The order of the low levels of H₅³⁺ (line, R = 3 bohr)

Two electrons move in the continuum around fixed nuclei: H(1), H(2), H(3), H(4) and H(5) lie on a line in that order, with spacing R, where R = 3. In atomic units Ĥ = h₁ + h₂ + 1/r₁₂, with h = −∇²/2 − 1/r_H(1) − 1/r_H(2) − 1/r_H(3) − 1/r_H(4) − 1/r_H(5). Energies omit the nuclear repulsion, 4·1/3 + 3·1/6 + 2·1/9 + 1/12 ≈ 2.139. The point group is D∞h, of whose rotations about the z axis only multiples of 45° are used to sort the states. Levels are numbered 1¹Σg⁺, 2¹Σg⁺, … in each sector. How much of their order can be proved?

Bounds are rounded outwards (lower ones down, upper ones up). Gaps come from the printed numbers.

The states of h below −0.533 are counted by the eigenvalues above 1 of its Birman–Schwinger kernel. Expanding that in 1425 Sturmians, with a bound on the rest, shows that eigenvalue number 26 is at most 0.998, so there are only 25: 6×σg + 5×σu + 3×πu + 2×πg + δg + δu. Gaussian orbitals |i⟩ approximate those, and 2×σg + πu + πg + 2×σu more allow for correlation. Bounds on their residuals prove h ≥ Σ eᵢ|i⟩⟨i| − 0.533(1 − P), where P projects on all 33. These are the main ones used below, with their radius about the centre of charge, their mean inverse distance from each kind of centre (which shows where they sit) and their e:

orbital | √⟨r²⟩ | ⟨1/r_H(1)⟩ | ⟨1/r_H(2)⟩ | ⟨1/r_H(3)⟩ | e
1σg | 2.34 | 0.19 | 0.44 | 0.78 | −1.5603
1σu | 3.60 | 0.25 | 0.59 | 0.33 | −1.4465
2σg | 3.85 | 0.29 | 0.44 | 0.56 | −1.3344
2σu | 5.63 | 0.52 | 0.28 | 0.22 | −1.1561
3σg | 5.4 | 0.49 | 0.35 | 0.30 | −1.1103
1πu | 3.4 | 0.17 | 0.29 | 0.38 | −0.9489

Without repulsion a configuration has its bare energy, the sum of its e. A state with an electron outside P is only known to lie above −1.5603 − 0.533 = −2.0933, a ceiling on every bound from these orbitals. Bazley's projection restores part of the repulsion: by Cauchy–Schwarz, 1/r₁₂ is at least the operator that is (Q r₁₂ Q)⁻¹ on a set Q of configurations and 0 elsewhere, so that replacement lowers every level. Here Q holds all 1089 products, and the true Ĥ in the same space gives upper bounds (33 s). Each gap is relative to the level's distance below the one-electron ion at −1.556.

level | leading configuration (uncertified) | its bare energy | lower | upper | gap
1¹Σg⁺ | (1σg)² 54% | −1.5603 − 1.5603 = −3.1206 | −2.808 | −2.798 | 0.81%
1³Σu⁺ | 1σg 1σu 89% | −1.5603 − 1.4465 = −3.0068 | −2.795 | −2.788 | 0.57%
1¹Σu⁺ | 1σg 1σu 66% | −1.5603 − 1.4465 = −3.0068 | −2.674 | −2.661 | 1.2%
1³Σg⁺ | 1σg 2σg 86% | −1.5603 − 1.3344 = −2.8947 | −2.654 | −2.644 | 0.92%
2¹Σg⁺ | (1σu)² 30% | −1.4465 − 1.4465 = −2.8930 | −2.620 | −2.603 | 1.6%
2³Σu⁺ | 1σu 2σg 81% | −1.4465 − 1.3344 = −2.7809 | −2.572 | −2.562 | 0.99%
3¹Σg⁺ | 1σg 3σg 60% | −1.5603 − 1.1103 = −2.6706 | −2.543 | −2.532 | 1.1%
3³Σu⁺ | 1σg 2σu 88% | −1.5603 − 1.1561 = −2.7164 | −2.531 | −2.523 | 0.83%
2¹Σu⁺ | 1σg 2σu 49% | −1.5603 − 1.1561 = −2.7164 | −2.498 | −2.485 | 1.4%
2³Σg⁺ | 1σg 3σg 49% | −1.5603 − 1.1103 = −2.6706 | −2.467 | −2.456 | 1.2%
4¹Σg⁺ | 1σu 2σu 42% | −1.4465 − 1.1561 = −2.6026 | −2.418 | −2.400 | 2.1%
3¹Σu⁺ | 1σu 2σg 38% | −1.4465 − 1.3344 = −2.7809 | −2.414 | −2.400 | 1.7%
3³Σg⁺ | 1σu 2σu 46% | −1.4465 − 1.1561 = −2.6026 | −2.393 | −2.381 | 1.5%
4³Σu⁺ | 1σu 3σg 50% | −1.4465 − 1.1103 = −2.5568 | −2.355 | −2.344 | 1.4%
5¹Σg⁺ | (2σg)² 37% | −1.3344 − 1.3344 = −2.6688 | −2.346 | −2.321 | 3.3%
4¹Σu⁺ | 2σg 2σu 37% | −1.3344 − 1.1561 = −2.4905 | −2.310 | −2.285 | 3.4%
5³Σu⁺ | 2σg 2σu 47% | −1.3344 − 1.1561 = −2.4905 | −2.261 | −2.249 | 1.7%
1³Πu | 1σg 1πu 82% | −1.5603 − 0.9489 = −2.5092 | −2.256 | −2.247 | 1.3%

The same calculation puts every other level at −2.246 or above, so exactly 9·1 + 8·3 + 1·6 = 39 states lie lower, counting each level's spin and spatial degeneracy. The proved order is 1¹Σg⁺ < 1³Σu⁺ < 1¹Σu⁺ < 1³Σg⁺ < 2¹Σg⁺ < 2³Σu⁺ < 3¹Σg⁺ < 3³Σu⁺ < 2¹Σu⁺ < 2³Σg⁺ < {4¹Σg⁺, 3¹Σu⁺} < 3³Σg⁺ < {4³Σu⁺, 5¹Σg⁺} < 4¹Σu⁺ < {5³Σu⁺, 1³Πu}, with overlapping enclosures in braces. Repulsion puts 3¹Σg⁺ below 3³Σu⁺, although 1σg 3σg starts 0.0458 above 1σg 2σu.

Separate Temple–Lehmann bounds with correlated Gaussians narrow 1¹Σg⁺ to [−2.7992893, −2.7992095], 1³Σu⁺ to [−2.7884734, −2.7884362] and 1¹Σu⁺ to [−2.663016, −2.662887].

Where one configuration makes up at least half of both a triplet and a singlet of the same symmetry, the best of these enclosures test Hund's rule. The means are those of the pure configuration in each spin:

configuration | levels | ⟨r₁₂⟩ | ⟨1/r₁₂⟩ | singlet − triplet | lower level
1σg 1σu | 1³Σu⁺, 1¹Σu⁺ | 4.83, 2.91 | 0.242, 0.471 | [0.1254202, 0.1255864] | triplet